Order of two Bloch levels at A in a tetragonal lattice with space group P4/nmm

A particle in the infinite continuum has H = −∇² + V, with

V = 0.4 C₁ − 0.5 C₂ + 0.8 C₃
C₁ = sin x sin y
C₂ = sin x sin z + sin y sin z
C₃ = sin x sin y cos z

The coordinates are the phases bᵢ·r of the cell's reciprocal basis, so ∇² = ∂x² + ∂y² + 1.5∂z², with energies in units of ħ²b₁²/2m. Reciprocal vectors G = (h, j, l) have integer entries, and |G|² = h² + j² + 1.5l².

At Bloch vector k = (1/2, 1/2, 1/2), sector A is odd under (x, y, z) → (−x + π, y, z) and (y + π, x + π, −z). Sector B is even under (−y + π, −x + π, z), and odd under (y, x, z) and (x + π, y + π, −z). Bound their lowest levels, E_A and E_B, and Δ = E_B − E_A.

Bounds are rounded outwards (lower ones down, upper ones up). Percentages, and bounds on Δ for this V, come from the printed numbers.

Term by term V ≥ −(0.4×1 + 0.5×2 + 0.8×1) = −2.2, and subdividing the cell proves V ≥ v = −1.21.

Sector A has symmetrized waves of kinetic energy 0.875, 2.875, 2.875, …, of which 14 are needed.

function | kinetic energy t | mean square
f₁ = cos(x/2 + y/2) cos(z/2) − sin(x/2 − y/2) cos(z/2) | 0.875 | 1/2
f₂ = [sin(3x/2 + y/2) + cos(3x/2 − y/2) + sin(x/2 + 3y/2) − cos(x/2 − 3y/2)] sin(z/2) | 2.875 | 1
f₃ = [sin(3x/2 + y/2) + cos(3x/2 − y/2) − sin(x/2 + 3y/2) + cos(x/2 − 3y/2)] cos(z/2) | 2.875 | 1
f₄ = cos(x/2 + y/2) cos(3z/2) − sin(x/2 − y/2) cos(3z/2) | 3.875 | 1/2
f₅ = cos(3x/2 + 3y/2) cos(z/2) + sin(3x/2 − 3y/2) cos(z/2) | 4.875 | 1/2
f₆ = [sin(3x/2 + y/2) + cos(3x/2 − y/2) + sin(x/2 + 3y/2) − cos(x/2 − 3y/2)] sin(3z/2) | 5.875 | 1
f₇ = [sin(3x/2 + y/2) + cos(3x/2 − y/2) − sin(x/2 + 3y/2) + cos(x/2 − 3y/2)] cos(3z/2) | 5.875 | 1
f₈ = [cos(5x/2 + y/2) − sin(5x/2 − y/2) + cos(x/2 + 5y/2) − sin(x/2 − 5y/2)] cos(z/2) | 6.875 | 1
f₉ = [cos(5x/2 + y/2) − sin(5x/2 − y/2) − cos(x/2 + 5y/2) + sin(x/2 − 5y/2)] sin(z/2) | 6.875 | 1
f₁₀ = cos(3x/2 + 3y/2) cos(3z/2) + sin(3x/2 − 3y/2) cos(3z/2) | 7.875 | 1/2
f₁₁ = [sin(5x/2 + 3y/2) − cos(5x/2 − 3y/2) − sin(3x/2 + 5y/2) − cos(3x/2 − 5y/2)] cos(z/2) | 8.875 | 1
f₁₂ = [cos(5x/2 + y/2) − sin(5x/2 − y/2) + cos(x/2 + 5y/2) − sin(x/2 − 5y/2)] cos(3z/2) | 9.875 | 1
f₁₃ = [cos(5x/2 + y/2) − sin(5x/2 − y/2) − cos(x/2 + 5y/2) + sin(x/2 − 5y/2)] sin(3z/2) | 9.875 | 1
f₁₄ = [sin(5x/2 + 3y/2) − cos(5x/2 − 3y/2) − sin(3x/2 + 5y/2) − cos(3x/2 − 5y/2)] cos(3z/2) | 11.875 | 1

C₁f₁ = −(1/4) f₁ + (1/4) f₃ − (1/4) f₅
C₂f₁ = (1/4) f₂ + (1/4) f₆
C₃f₁ = −(1/8) f₁ + (1/8) f₃ − (1/8) f₄ − (1/8) f₅ + (1/8) f₇ − (1/8) f₁₀
Vf₁ = −0.2 f₁ − 0.125 f₂ + 0.2 f₃ − 0.1 f₄ − 0.2 f₅ − 0.125 f₆ + 0.1 f₇ − 0.1 f₁₀
C₁f₃ = (1/2) f₁ − (1/4) f₃ − (1/4) f₈ − (1/4) f₁₁
C₂f₃ = (1/4) f₂ + (1/4) f₆ − (1/4) f₉ − (1/4) f₁₃
C₃f₃ = (1/4) f₁ − (1/8) f₃ + (1/4) f₄ − (1/8) f₇ − (1/8) f₈ − (1/8) f₁₁ − (1/8) f₁₂ − (1/8) f₁₄
Vf₃ = 0.4 f₁ − 0.125 f₂ − 0.2 f₃ + 0.2 f₄ − 0.125 f₆ − 0.1 f₇ − 0.2 f₈ + 0.125 f₉ − 0.2 f₁₁ − 0.1 f₁₂ + 0.125 f₁₃ − 0.1 f₁₄

So f₁ has energy θ = 0.875 − 0.2 = 0.675, and squared couplings (after normalization) w₂ = 0.125²×2 = 0.03125, w₃ = 0.2²×2 = 0.08, w₄ = 0.1² = 0.01, w₅ = 0.2² = 0.04, w₆ = 0.125²×2 = 0.03125, w₇ = 0.1²×2 = 0.02 and w₁₀ = 0.1² = 0.01. Orthogonal to f₁ and f₃, H ≥ t + v ≥ 2.875 − 1.21 = 1.665. So E = 0.579 is a lower bound if the Schur complement of H − E on f₁ and f₃ is nonnegative. Each other function lowers that by at most the product of its couplings over t + v − E, which leaves 1/2 × [[a, b], [b, c]], with
a = 0.096 − 0.03125/1.086 − 0.01/2.086 − 0.04/3.086 − 0.05125/4.086 − 0.01/6.086 ≥ 0.0352
c = 4.192 − 0.03125/1.086 − 0.04/2.086 − 0.05125/4.086 − 0.11125/5.086 − 0.08/7.086 − 0.05125/8.086 − 0.02/10.086 ≥ 4.09
|b| = |0.4 − 0.03125/1.086 + 0.02/2.086 − 0.01125/4.086| ≤ 0.3781
As a > 0 and ac ≥ b², E_A ≥ 0.579. From above, f₁ + u f₃ has energy (0.675 + 0.8 u + 5.35 u²)/(1 + 2 u²), and u = −0.098 gives E_A ≤ 0.636.

Sector B starts at t = 0.875, 2.875, 2.875, …, of which 14 are needed.

function | t | mean square
g₁ = sin(x/2 − y/2) sin(z/2) | 0.875 | 1/4
g₂ = sin(3x/2 + y/2) sin(z/2) − sin(x/2 + 3y/2) sin(z/2) | 2.875 | 1/2
g₃ = cos(3x/2 − y/2) cos(z/2) − cos(x/2 − 3y/2) cos(z/2) | 2.875 | 1/2
g₄ = sin(x/2 − y/2) sin(3z/2) | 3.875 | 1/4
g₅ = sin(3x/2 − 3y/2) sin(z/2) | 4.875 | 1/4
g₆ = sin(3x/2 + y/2) sin(3z/2) − sin(x/2 + 3y/2) sin(3z/2) | 5.875 | 1/2
g₇ = cos(3x/2 − y/2) cos(3z/2) − cos(x/2 − 3y/2) cos(3z/2) | 5.875 | 1/2
g₈ = cos(5x/2 + y/2) cos(z/2) − cos(x/2 + 5y/2) cos(z/2) | 6.875 | 1/2
g₉ = sin(5x/2 − y/2) sin(z/2) + sin(x/2 − 5y/2) sin(z/2) | 6.875 | 1/2
g₁₀ = sin(3x/2 − 3y/2) sin(3z/2) | 7.875 | 1/4
g₁₁ = cos(5x/2 − 3y/2) cos(z/2) − cos(3x/2 − 5y/2) cos(z/2) | 8.875 | 1/2
g₁₂ = cos(5x/2 + y/2) cos(3z/2) − cos(x/2 + 5y/2) cos(3z/2) | 9.875 | 1/2
g₁₃ = sin(5x/2 − y/2) sin(3z/2) + sin(x/2 − 5y/2) sin(3z/2) | 9.875 | 1/2
g₁₄ = cos(5x/2 − 3y/2) cos(3z/2) − cos(3x/2 − 5y/2) cos(3z/2) | 11.875 | 1/2

C₁g₁ = −(1/4) g₁ − (1/4) g₂ + (1/4) g₅
C₂g₁ = −(1/4) g₃ + (1/4) g₇
C₃g₁ = (1/8) g₁ + (1/8) g₂ − (1/8) g₄ − (1/8) g₅ − (1/8) g₆ + (1/8) g₁₀
Vg₁ = 0.125 g₃ − 0.1 g₄ − 0.1 g₆ − 0.125 g₇ + 0.1 g₁₀
C₁g₃ = (1/4) g₃ − (1/4) g₈ + (1/4) g₁₁
C₂g₃ = −(1/2) g₁ + (1/4) g₂ − (1/2) g₄ − (1/2) g₅ + (1/4) g₆ + (1/4) g₉ − (1/2) g₁₀ + (1/4) g₁₃
C₃g₃ = (1/8) g₃ + (1/8) g₇ − (1/8) g₈ + (1/8) g₁₁ − (1/8) g₁₂ + (1/8) g₁₄
Vg₃ = 0.25 g₁ − 0.125 g₂ + 0.2 g₃ + 0.25 g₄ + 0.25 g₅ − 0.125 g₆ + 0.1 g₇ − 0.2 g₈ − 0.125 g₉ + 0.25 g₁₀ + 0.2 g₁₁ − 0.1 g₁₂ − 0.125 g₁₃ + 0.1 g₁₄

Here θ = 0.875, and w₃ = 0.125²×2 = 0.03125, w₄ = 0.1² = 0.01, w₆ = 0.1²×2 = 0.02, w₇ = 0.125²×2 = 0.03125 and w₁₀ = 0.1² = 0.01. Keeping g₁ and g₃, with E = 0.8388 below 2.875 − 1.21:
a = 0.0362 − 0.01/1.8262 − 0.05125/3.8262 − 0.01/5.8262 ≥ 0.01561
c = 4.4724 − 0.03125/0.8262 − 0.0625/1.8262 − 0.0625/2.8262 − 0.05125/3.8262 − 0.11125/4.8262 − 0.0625/5.8262 − 0.08/6.8262 − 0.05125/7.8262 − 0.02/9.8262 ≥ 4.31076
|b| = |0.25 + 0.025/1.8262 − 0.025/5.8262| ≤ 0.2594
As a > 0 and ac ≥ b², E_B ≥ 0.8388. From above, g₁ + u g₃ has energy (0.875 + 0.5 u + 6.15 u²)/(1 + 2 u²), and u = −0.056 gives E_B ≤ 0.8609.

So far 0.2028 ≤ Δ ≤ 0.2819, which already puts A lower. Now let P project on a sector's n functions of least kinetic energy, listed above or not. Ritz's upper bound ignores the rest. Schur's lower bound keeps the couplings to them, but lowers V to −1.21 among them. Aronszajn's lowers W = V + 1.21 ≥ 0 to WP(PWP)⁻¹PW, and also bounds the second level, which Temple's inequality needs.

sector | n | Ritz (upper) | Schur | Aronszajn | Temple | (upper − best lower)/splitting | time
A | 1 | 0.68 | 0.54 | 0.55 | 0.45 | 53% | 4 ms
A | 3 | 0.625 | 0.593 | 0.594 | 0.564 | 13% | 4 ms
A | 7 | 0.6036 | 0.6004 | 0.6004 | 0.5939 | 1.3% | 4 ms
A | 19 | 0.600921 | 0.600894 | 0.600894 | 0.600753 | 0.011% | 5 ms
A | 46 | 0.60089672 | 0.60089669 | 0.60089669 | 0.60089642 | 1.2×10⁻⁵% | 8 ms
B | 1 | 0.875 | 0.817 | 0.820 | 0.745 | 23% | 4 ms
B | 3 | 0.861 | 0.838 | 0.839 | 0.819 | 9.0% | 4 ms
B | 7 | 0.8460 | 0.8444 | 0.8444 | 0.8412 | 0.66% | 4 ms
B | 19 | 0.844666 | 0.844648 | 0.844648 | 0.844556 | 0.0074% | 5 ms
B | 46 | 0.84465027 | 0.84465025 | 0.84465025 | 0.84465012 | 8.2×10⁻⁶% | 6 ms

Hence 0.24375353 ≤ Δ ≤ 0.24375358, and A is lower. Among all the levels at this k (uncertified), E_A is shared by bands 1 and 2 and E_B is shared by bands 5 and 6.

First-order perturbation theory gives Δ = 0.2. Second order gives 0.675 − 0.11125/2 − 0.01/3 − 0.04/4 − 0.05125/5 − 0.01/7 ≈ 0.59436 for A, which is provably too low, by about 2.7% of |Δ|. For B it gives 0.875 − 0.03125/2 − 0.01/3 − 0.05125/5 − 0.01/7 ≈ 0.84436, which is provably too low, by about 0.12% of |Δ|.

With λV in place of V, the two unrounded second-order sums predict Δ ≈ 0.2 λ + 0.05 λ².

λ | predicted | certified Δ
−1 | −0.150 | [−0.144, −0.143]
0.25 | 0.0531 | [0.0530, 0.0531]
0.5 | 0.113 | [0.111, 0.112]
1 | 0.250 | [0.243, 0.244]
2 | 0.600 | [0.552, 0.553]
4 | 1.60 | [1.27, 1.28]